Local energies for the quantum dimer model on a graph of twelve sites and 16 bonds

The bonds ⟨ij⟩ are 1–2, 1–3, 2–4, 2–5, 3–5, 3–6, 4–7, 5–7, 5–8, 6–8, 6–9, 7–10, 8–10, 8–11, 10–12, 11–12. The states are the coverings of all sites by disjoint bonds. Each way of re-pairing two dimers has amplitude −t, and adds v to the energy of the covering that allows it. Enclose the lowest eigenvalue E₀ for
  (a) t = 1; v = −1
  (b) t = 3; v = −2
  (c) t = 2; v = 1

Bounds are rounded outwards (lower ones down, upper ones up). Percentages come from the rounded numbers as printed.

(a) No off-diagonal element is positive, so by Perron–Frobenius some ground state is nonnegative and has every symmetry. The amplitudes are ψ₁ on [1–2 3–5 4–7 6–9 8–10 11–12], ψ₂ on [1–2 3–5 4–7 6–9 8–11 10–12], ψ₃ on [1–3 2–4 5–7 6–9 8–10 11–12], ψ₄ on [1–3 2–4 5–7 6–9 8–11 10–12], ψ₅ on [1–3 2–4 5–8 6–9 7–10 11–12], ψ₆ on [1–3 2–5 4–7 6–9 8–10 11–12], ψ₇ on [1–3 2–5 4–7 6–9 8–11 10–12]. On the amplitudes, H acts as
  (Hψ)₁ = −2ψ₁ − ψ₂ − ψ₆
  (Hψ)₂ = −ψ₁ − 2ψ₂ − ψ₇
  (Hψ)₃ = −3ψ₃ − ψ₄ − ψ₅ − ψ₆
  (Hψ)₄ = −ψ₃ − 2ψ₄ − ψ₇
  (Hψ)₅ = −ψ₃ − ψ₅
  (Hψ)₆ = −ψ₁ − ψ₃ − 3ψ₆ − ψ₇
  (Hψ)₇ = −ψ₂ − ψ₄ − ψ₆ − 3ψ₇
The row sums are −4, −4, −6, −4, −2, −6, −6, so E₀ ≥ −6 (Gershgorin).

For any positive ψ, the lowest level is a weighted average of the entry-by-entry ratios Hψ/ψ, as the overlap of ψ with that nonnegative ground state shows. So the least ratio is a lower bound (Barta), while ⟨H⟩ is an upper bound. ψ = (3, 3, 4, 3, 1, 5, 5) gives Hψ = (−14, −14, −21, −15, −5, −27, −26), with ratios of about −4.67, −4.67, −5.25, −5, −5, −5.4, −5.2. The least gives E₀ ≥ −27/5 = −5.4, and ⟨H⟩ = (−42 − 42 − 84 − 45 − 5 − 135 − 130)/(9 + 9 + 16 + 9 + 1 + 25 + 25) = −483/94 ≤ −5.1382.

ψ = (5, 5, 9, 6, 3, 11, 10) gives Hψ = (−26, −25, −47, −31, −12, −57, −52), with ratios of about −5.2, −5, −5.22, −5.17, −4, −5.18, −5.2. The least gives E₀ ≥ −47/9 ≥ −5.2223, and ⟨H⟩ = (−130 − 125 − 423 − 186 − 36 − 627 − 520)/(25 + 25 + 81 + 36 + 9 + 121 + 100) = −2047/397 ≤ −5.1561.

ψ = (37, 35, 65, 44, 16, 81, 74) gives Hψ = (−190, −181, −336, −227, −81, −419, −382), with ratios of about −5.14, −5.17, −5.17, −5.16, −5.06, −5.17, −5.16. The least gives E₀ ≥ −419/81 ≥ −5.1729, and ⟨H⟩ = (−7030 − 6335 − 21840 − 9988 − 1296 − 33939 − 28268)/(1369 + 1225 + 4225 + 1936 + 256 + 6561 + 5476) = −4529/877 ≤ −5.1641.

Hence −5.1729 ≤ E₀ ≤ −5.1641, a gap of 0.41% of the trial energy's depth below the best unsymmetrized configuration (at −3). Numerically (uncertified) E₀ ≈ −5.16425, so the lower bound has 98% of the slack.

(b) Now
  (Hψ)₁ = −4ψ₁ − 3ψ₂ − 3ψ₆
  (Hψ)₂ = −3ψ₁ − 4ψ₂ − 3ψ₇
  (Hψ)₃ = −6ψ₃ − 3ψ₄ − 3ψ₅ − 3ψ₆
  (Hψ)₄ = −3ψ₃ − 4ψ₄ − 3ψ₇
  (Hψ)₅ = −3ψ₃ − 2ψ₅
  (Hψ)₆ = −3ψ₁ − 3ψ₃ − 6ψ₆ − 3ψ₇
  (Hψ)₇ = −3ψ₂ − 3ψ₄ − 3ψ₆ − 6ψ₇
The row sums are −10, −10, −15, −10, −5, −15, −15, so E₀ ≥ −15.

ψ = (3, 3, 5, 4, 2, 6, 6) gives Hψ = (−39, −39, −66, −49, −19, −78, −75), with ratios −13, −13, −13.2, −12.25, −9.5, −13, −12.5. The least gives E₀ ≥ −66/5 = −13.2, and ⟨H⟩ = (−117 − 117 − 330 − 196 − 38 − 468 − 450)/(9 + 9 + 25 + 16 + 4 + 36 + 36) = −572/45 ≤ −12.7111.

ψ = (9, 9, 14, 11, 4, 17, 16) gives Hψ = (−114, −111, −180, −134, −50, −219, −207), with ratios of about −12.67, −12.33, −12.86, −12.18, −12.5, −12.88, −12.94. The least gives E₀ ≥ −207/16 = −12.9375, and ⟨H⟩ = (−1026 − 999 − 2520 − 1474 − 200 − 3723 − 3312)/(81 + 81 + 196 + 121 + 16 + 289 + 256) = −6627/520 ≤ −12.7442.

ψ = (32, 31, 50, 37, 14, 62, 58) gives Hψ = (−407, −394, −639, −472, −178, −792, −738), with ratios of about −12.72, −12.71, −12.78, −12.76, −12.71, −12.77, −12.72. The least gives E₀ ≥ −12.78, and ⟨H⟩ = (−13024 − 12214 − 31950 − 17464 − 2492 − 49104 − 42804)/(1024 + 961 + 2500 + 1369 + 196 + 3844 + 3364) ≤ −12.7509.

Hence −12.78 ≤ E₀ ≤ −12.7509, a gap of 0.43% of the trial energy's depth below the best unsymmetrized configuration (at −6). Numerically E₀ ≈ −12.7511, so the lower bound has over 99% of the slack.

(c) Now
  (Hψ)₁ = 2ψ₁ − 2ψ₂ − 2ψ₆
  (Hψ)₂ = −2ψ₁ + 2ψ₂ − 2ψ₇
  (Hψ)₃ = 3ψ₃ − 2ψ₄ − 2ψ₅ − 2ψ₆
  (Hψ)₄ = −2ψ₃ + 2ψ₄ − 2ψ₇
  (Hψ)₅ = −2ψ₃ + ψ₅
  (Hψ)₆ = −2ψ₁ − 2ψ₃ + 3ψ₆ − 2ψ₇
  (Hψ)₇ = −2ψ₂ − 2ψ₄ − 2ψ₆ + 3ψ₇
The row sums are −2, −2, −3, −2, −1, −3, −3, so E₀ ≥ −3.

ψ = (4, 4, 5, 5, 3, 5, 5) gives Hψ = (−10, −10, −11, −10, −7, −13, −13), with ratios of about −2.5, −2.5, −2.2, −2, −2.33, −2.6, −2.6. The least gives E₀ ≥ −13/5 = −2.6, and ⟨H⟩ = (−40 − 40 − 55 − 50 − 21 − 65 − 65)/(16 + 16 + 25 + 25 + 9 + 25 + 25) = −112/47 ≤ −2.3829.

ψ = (9, 9, 10, 10, 6, 11, 11) gives Hψ = (−22, −22, −24, −22, −14, −27, −27), with ratios of about −2.44, −2.44, −2.4, −2.2, −2.33, −2.45, −2.45. The least gives E₀ ≥ −27/11 ≥ −2.4546, and ⟨H⟩ = (−198 − 198 − 240 − 220 − 84 − 297 − 297)/(81 + 81 + 100 + 100 + 36 + 121 + 121) = −767/320 ≤ −2.3968.

ψ = (74, 74, 78, 76, 46, 89, 89) gives Hψ = (−178, −178, −188, −182, −110, −215, −211), with ratios of about −2.41, −2.41, −2.41, −2.39, −2.39, −2.42, −2.37. The least gives E₀ ≥ −215/89 ≥ −2.4158, and ⟨H⟩ = (−13172 − 13172 − 14664 − 13832 − 5060 − 19135 − 18779)/(5476 + 5476 + 6084 + 5776 + 2116 + 7921 + 7921) ≤ −2.3991.

Hence −2.4158 ≤ E₀ ≤ −2.3991, a gap of 0.49% of the trial energy's depth below the best unsymmetrized configuration (at 1). Numerically E₀ ≈ −2.3992, so the lower bound has over 99% of the slack.